Magnetization curves of an Ising model on the triangles-in-kagome lattice, with J₁, J₁′ and J₂′

The infinite triangles-in-kagome lattice has sites (2,0), (0,2), (2,2) of type A and (−1,−1), (2,−1), (1,1), (2,1), (−1,2), (1,2) of type B, repeated with periods (4,0) and (0,4), with metric R² = x² + xy + y². Each site has a spin σ = ±1, and H = Σ J σᵢσⱼ, counting each pair once, with couplings labelled by symmetry class.

class | R² | example | pairs per site
1 | 1 | (2,0) to (1,1), A–B | 4/3
1′ | 1 | (1,1) to (2,1), B–B | 2/3
2′ | 3 | (2,−1) to (1,1), B–B | 2/3

Bound the least energy per site E₀ at each magnetization M from 0 to 1, for (J₁, J₁′, J₂′) = (12, 13, 3), (6, 7, −3) and (2, −1, 2).

With spatial averages M = ⟨σ⟩ and C = ⟨σᵢσⱼ⟩, the energy per site is E = (4/3)J₁C₁ + (2/3)J₁′C₁′ + (2/3)J₂′C₂′. An inequality that holds in every state of a small cluster can be averaged over all the cluster's symmetry images. That makes it a linear constraint on these moments in any configuration, periodic or not. Below, a, b, c, … are the values on a cluster's sites, in order, and brackets give the classes of their pairs. Coexisting domains of two structures attain the chord between their points (M, E). Kanamori's method proves a chord to be E₀ by writing E minus the chord as a sum of nonnegative terms. Overall M = (M_A + 2M_B)/3.

For (12, 13, 3), E = 16C₁ + (26/3)C₁′ + 2C₂′. A search of periodic cells suggests these structures, with moments (M_A, M_B, C₁, C₁′, C₂′):
I: σ = +1 only where x + 2y ≡ 0 mod 4 (9-site cell); (−1/3, −1/3, −1/3, −1/3, −1/3); M = −1/3, E = −80/9
II: σ = −1 only where x + 2y ≡ 0 mod 4 (9-site cell); (1/3, 1/3, −1/3, −1/3, −1/3); M = 1/3, E = −80/9
III: σ = −1 only at (1,2), (3,2), with periods (4,0), (0,4) (9-site cell); (1, 1/3, 1/3, −1/3, −1/3); M = 5/9, E = 16/9
IV: σ = +1 everywhere; (1, 1, 1, 1, 1); M = 1, E = 80/3

On the equilateral triangle a (1,1), b (2,1), c (1,2) [types BBB; all pairs in class 1′], ⟨(a+b+c)²⟩ = 3 + 6C₁′ ≥ 1, as the sum is odd, so L₁ = 1 + 3C₁′ ≥ 0.
On the triangle a (2,−1), b (2,0), c (1,1) [types BAB; ab, bc in class 1; ac in 2′], (a+b+c)² ≥ 1 gives L₂ = 1 + 2C₁ + C₂′ ≥ 0.
On (2,0), (1,1), (2,1) [types ABB; ab, ac in 1; bc in 1′], (a+b+c)² ≥ 1 gives L₃ = 1 + 2C₁ + C₁′ ≥ 0.
Chord I–II is exact, as E + 80/9 = (8/9)L₁ + 2L₂ + 6L₃ ≥ 0.
On (2,0), (1,1) [types AB; in class 1], L₄ = ⟨(1−a)(1−b)⟩ = 1 − M_A − M_B + C₁ ≥ 0.
On (2,−1), (1,1) [types BB; in class 2′], L₅ = ⟨(1−a)(1−b)⟩ = 1 − 2M_B + C₂′ ≥ 0.
On (1,1), (2,1) [types BB; in class 1′], L₆ = ⟨(1−a)(1−b)⟩ = 1 − 2M_B + C₁′ ≥ 0.
Chord II–III is exact, as E − (48M − 224/9) = (8/9)L₁ + 16L₄ + 2L₅ + 6L₆ ≥ 0.
Chord III–IV is exact, as E − (56M − 88/3) = 16L₄ + 2L₅ + (26/3)L₆ + (8/3)(1 − M_A) ≥ 0.

So in a field, with energy E − hM, M = 1/3 for 0 < h < 48, M = 5/9 for 48 < h < 56 and M = 1 for h > 56. A linear program at fixed M also bounds E₀, starting from the range that the one-site moments leave each term alone (Fréchet's inequalities). The table gives its bound at the M of II and III as larger clusters are admitted, and the worst gap there, relative to the 320/27 by which II beats a random arrangement with the same M, which has E = 80/27.

M | 1/3 | 5/9 | gap
each term alone (Fréchet) | −32/3 | 16/9 | 15%
plus L on ≤ 3 sites | −80/9 | 16/9 | 0

For (6, 7, −3), E = 8C₁ + (14/3)C₁′ − 2C₂′. The candidates are:
V: σ = +1 only where x − y ≡ 0 mod 3 (27-site cell); (−1/3, −1/3, −1/3, −1/3, 1); M = −1/3, E = −56/9
VI: σ = −1 only where x − y ≡ 0 mod 3 (27-site cell); (1/3, 1/3, −1/3, −1/3, 1); M = 1/3, E = −56/9
VII: σ = −1 only at (1,−2), (2,−1), (−2,1), (1,1), (−1,2), (3,3), with periods (4,4), (−4,8) (27-site cell); (1, 1/3, 1/3, −1/3, 1); M = 5/9, E = −8/9
IV: M = 1, E = 32/3

Chord V–VI is exact, as E + 56/9 = (2/9)L₁ + 4L₃ + 2(1 − C₂′) ≥ 0.
Chord VI–VII is exact, as E − (24M − 128/9) = (2/9)L₁ + 8L₄ + 4L₆ + 2(1 − C₂′) ≥ 0.
Chord VII–IV is exact, as E − (26M − 46/3) = 8L₄ + (14/3)L₆ + (2/3)(1 − M_A) + 2(1 − C₂′) ≥ 0.
So M = 1/3 for 0 < h < 24, M = 5/9 for 24 < h < 26 and M = 1 for h > 26. At M = 1/3 the linear program's bound, with Fréchet's inequalities always kept, drops from −56/9 to −20/3 without L₁. No other single L matters there.

For (2, −1, 2), E = (8/3)C₁ − (2/3)C₁′ + (4/3)C₂′. The candidates are:
VIII: σ = +1 on type A and σ = −1 on type B; (1, −1, −1, 1, 1); M = −1/3, E = −2
IX: σ = −1 on type A and σ = +1 on type B; (−1, 1, −1, 1, 1); M = 1/3, E = −2
IV: M = 1, E = 10/3

Chord VIII–IX is exact, as E + 2 = (4/3)L₂ + (2/3)(1 − C₁′) ≥ 0.
Chord IX–IV is exact, as E − (8M − 14/3) = (8/3)L₄ + (4/3)L₅ + (2/3)(1 − C₁′) ≥ 0.
So M = 1/3 for 0 < h < 8 and M = 1 for h > 8.

The searches whose results were kept took under 0.01 s, with candidate clusters and inequalities already listed.